Choosing moments to bound the energy of an acyclic C₇H₉ radical in the extended Hubbard model

The molecule is C₇H₉, with the SMILES [CH2]C(=C)C(=C)C=C. Its seven carbons, numbered in that order, have one π orbital each, and the six bonds are 1–2–3, 4–5, 6–7, 2–4 and 4–6. The Hamiltonian is H = −t Σ hᵢⱼ + U Σ nᵢ↑nᵢ↓ + V Σ (nᵢ − 1)(nⱼ − 1), where hᵢⱼ = Σσ (c†ᵢσ cⱼσ + h.c.) hops along a bond. Here t = 1, U = 3 and V = 1 on the bonds, so energies are in units of t.

E₀ is the lowest energy of this finite lattice model with seven π electrons. Which of 10 families of constraints raise a lower bound on it most cheaply?

Bounds are rounded outwards (lower ones down, upper ones up), and in the table of candidates, shares between 1.5% and 2% are rounded down. Unless stated otherwise, gaps and percentages come from the printed numbers.

The Hückel levels are ±2.053, ±1.209, ±0.570 and 0, so seven free electrons leave an open shell, with one in the orbital at 0, at a total of −7.66. With the interaction, the best determinant found gives E₀ ≤ −4.4223, and a Lanczos vector of spin 1/2 over 1225 determinants gives E₀ ≤ −4.9392. Their difference, 0.5169, serves as the correlation energy.

A ground state chosen with total Sᶻ = ½ makes the matrix ⟨A†B⟩ positive semidefinite for A, B in any list of operators, and has ⟨A†(Σnᵢ − 7)⟩ = ⟨A†(Sᶻ − ½)⟩ = 0, so the least ⟨H⟩ under these conditions is a lower bound. The first list has 1, cᵢσ, nᵢ, nᵢ↑nᵢ↓, cᵢ↑cᵢ↓, the spins Sᵢ and their adjoints. Averaging over particle–hole conjugation and the symmetry (1↔3) leaves 139 unknown moments, and the bound is −7.6630, which up to rounding is no better than dropping the interaction. No state has the optimal moments found. They make atom 4 empty, single and double with probabilities p₀ = 0.000, p₁ = 1.000 and p₂ = 0.000, for which Cauchy–Schwarz limits √(⟨h₂₄⟩² + ⟨h₄₅⟩² + ⟨h₄₆⟩²) to √(8p₁)(√p₀ + √p₂) = 0.00, yet they have √(0.702² + 1.677² + 0.833²) = 2.00.

At atom 2 the equations of motion are
  [c₂↑, H] = −c₁↑ − c₃↑ − c₄↑ + 3n₂↓c₂↑ + φc₂↑,
  [n₂↓c₂↑, H] = 3n₂↓c₂↑ + φn₂↓c₂↑ − (n₂↓c₁↑ − S⁻₂c₁↓ + c†₁↓c₂↑c₂↓) − (n₂↓c₃↑ − S⁻₂c₃↓ + c†₃↓c₂↑c₂↓) − (n₂↓c₄↑ − S⁻₂c₄↓ + c†₄↓c₂↑c₂↓),
where φ = (n₁ − 1) + (n₃ − 1) + (n₄ − 1) is the potential of the other atoms.
They suggest some of these 10 candidates, each taken together with adjoints, spin-rotated images and i ↔ j:
- Hubbard operators: nᵢ↓cᵢ↑ on the 7 atoms
- singlet pairs: cᵢ↑cⱼ↓ − cᵢ↓cⱼ↑ on the 6 bonds
- triplet pairs: cᵢ↑cⱼ↑ on the 6 bonds
- spin-dressed electrons: Sᶻᵢcⱼ↑ + S⁻ᵢcⱼ↓ on the 6 bonds
- charge-dressed electrons: nᵢcⱼ↑ on the 6 bonds
- assisted hops: Σσ (nᵢ,−σ − ½)c†ᵢσ cⱼσ on the 6 bonds
- distant spin dressings: Sᶻᵢcₖ↑ + S⁻ᵢcₖ↓ on the 7 pairs i, k two bonds apart
- distant hops: c†ᵢσ cₖσ′ on the 7 pairs i, k two bonds apart
- two-site density matrices: ρ ⪰ 0 on the 6 bonds
- stationarity conditions: ⟨[H, A†B]⟩ = 0, true of any eigenstate, for A and B of the form cᵢ↑ or nᵢ↓cᵢ↑

Each round tries every candidate left. The table gives the share of the remaining gap that it closes, and in brackets the moments that it adds. Of those that close at least 2% and a third of the round's largest share, the best per added moment is kept. A row ends when its family is kept. We stop after six rounds. Figures for sets whose bounds aren't printed use unrounded values.

candidate | round 1 | round 2 | round 3 | round 4 | round 5 | round 6
Hubbard operators | 59% (47) | 29% (47)
singlet pairs | 42% (11)
triplet pairs | 0% (53) | 7% (53) | 1% (43) | 0% (37) | <0.1% (37) | 0% (37)
spin-dressed electrons | 0% (106) | 41% (106) | 20% (133) | 59% (172)
charge-dressed electrons | 58% (95) | 27% (95) | 77% (122)
assisted hops | 42% (132) | 3% (132) | 8% (117) | 0.1% (89) | 1% (89) | 4% (89)
distant spin dressings | 0% (114) | 20% (114) | 15% (144) | 41% (230) | 30% (291)
distant hops | 11% (172) | 17% (162) | 14% (151) | 4% (131) | 11% (123) | 0.3% (110)
two-site density matrices | 41% (15) | 10% (15) | 21% (0) | 3% (0) | 1.8% (0) | 1% (0)
stationarity conditions | 0% (61) | 0% (61) | 0% (61) | 2% (42) | 3% (42) | 6% (42)

round | added | moments | largest block | seconds for the kept set | E₀ ≥ | gap/correlation energy
1 | singlet pairs | 150 | 12 | 0.07 | −6.5142 | 305%
2 | Hubbard operators | 197 | 12 | 0.07 | −6.0572 | 216%
3 | charge-dressed electrons | 319 | 22 | 0.1 | −5.2013 | 51%
4 | spin-dressed electrons | 491 | 32 | 0.3 | −5.0460 | 21%
5 | distant spin dressings | 782 | 43 | 1 | −5.0144 | 15%
6 | stationarity conditions | 824 | 43 | 1.1 | −5.0100 | 14%

The spin-dressed electrons work together with the singlet pairs: they raise the bound by under 0.001 in round 1, but by 0.648 in round 2. Once the singlet pairs are in, the gain from assisted hops falls from 1.133 to 0.042. Leaving one family out of the final set multiplies its gap by 1.04 (singlet pairs), 3.7 (Hubbard operators), 12 (charge-dressed electrons), 2.2 (spin-dressed electrons), 1.46 (distant spin dressings) and 1.06 (stationarity conditions).

Here are some uncertified moments of the optima found, beside the symmetry-averaged trial state's. Some spin correlations are left out.

moment | round 1 | round 2 | round 6 | trial state
⟨n₁↑n₁↓⟩ | 0.085 | 0.090 | 0.093 | 0.098
⟨n₂↑n₂↓⟩ | 0.161 | 0.226 | 0.180 | 0.183
⟨n₄↑n₄↓⟩ | 0.125 | 0.211 | 0.173 | 0.178
⟨n₅↑n₅↓⟩ | 0.091 | 0.132 | 0.125 | 0.136
⟨n₆↑n₆↓⟩ | 0.142 | 0.179 | 0.159 | 0.162
⟨n₇↑n₇↓⟩ | 0.119 | 0.126 | 0.133 | 0.138
⟨h₁₂⟩ | 1.246 | 1.249 | 1.182 | 1.203
⟨h₂₄⟩ | 0.917 | 0.762 | 0.649 | 0.631
⟨h₄₅⟩ | 1.411 | 1.493 | 1.505 | 1.558
⟨h₄₆⟩ | 1.077 | 0.930 | 0.727 | 0.715
⟨h₆₇⟩ | 1.645 | 1.592 | 1.632 | 1.662
⟨S₁·S₂⟩ | – | – | −0.282 | −0.281
⟨S₂·S₄⟩ | – | – | −0.074 | −0.069
⟨S₄·S₅⟩ | – | – | −0.409 | −0.411
⟨S₄·S₆⟩ | – | – | −0.105 | −0.094
⟨S₆·S₇⟩ | – | – | −0.463 | −0.466

With the multipliers checked in interval arithmetic, the families kept give −5.0100 ≤ E₀ ≤ −4.9392. For other values of V, here is the bracket with the first list and Hubbard operators, and the share of it that one more family closes.

V | 0 | 0.375 | 0.75 | 1.5 | 3
E₀ ≤ | −4.142 | −4.411 | −4.713 | −5.467 | −8.632
E₀ ≥ | −4.505 | −5.007 | −5.601 | −7.230 | −11.977
singlet pairs | 0% | 0% | 0% | 1% | 0.3%
triplet pairs | 0% | 0% | 0% | 0% | 0%
spin-dressed electrons | 70% | 37% | 21% | 12% | 6%
charge-dressed electrons | 24% | 56% | 71% | 82% | 72%
assisted hops | 0% | 6% | 7% | 12% | 11%
distant spin dressings | 42% | 27% | 19% | 5% | 1%
distant hops | 0% | 1% | 2% | 8% | 5%
two-site density matrices | 2% | 19% | 21% | 23% | 23%
stationarity conditions | 1% | 0% | 0% | 0% | 0%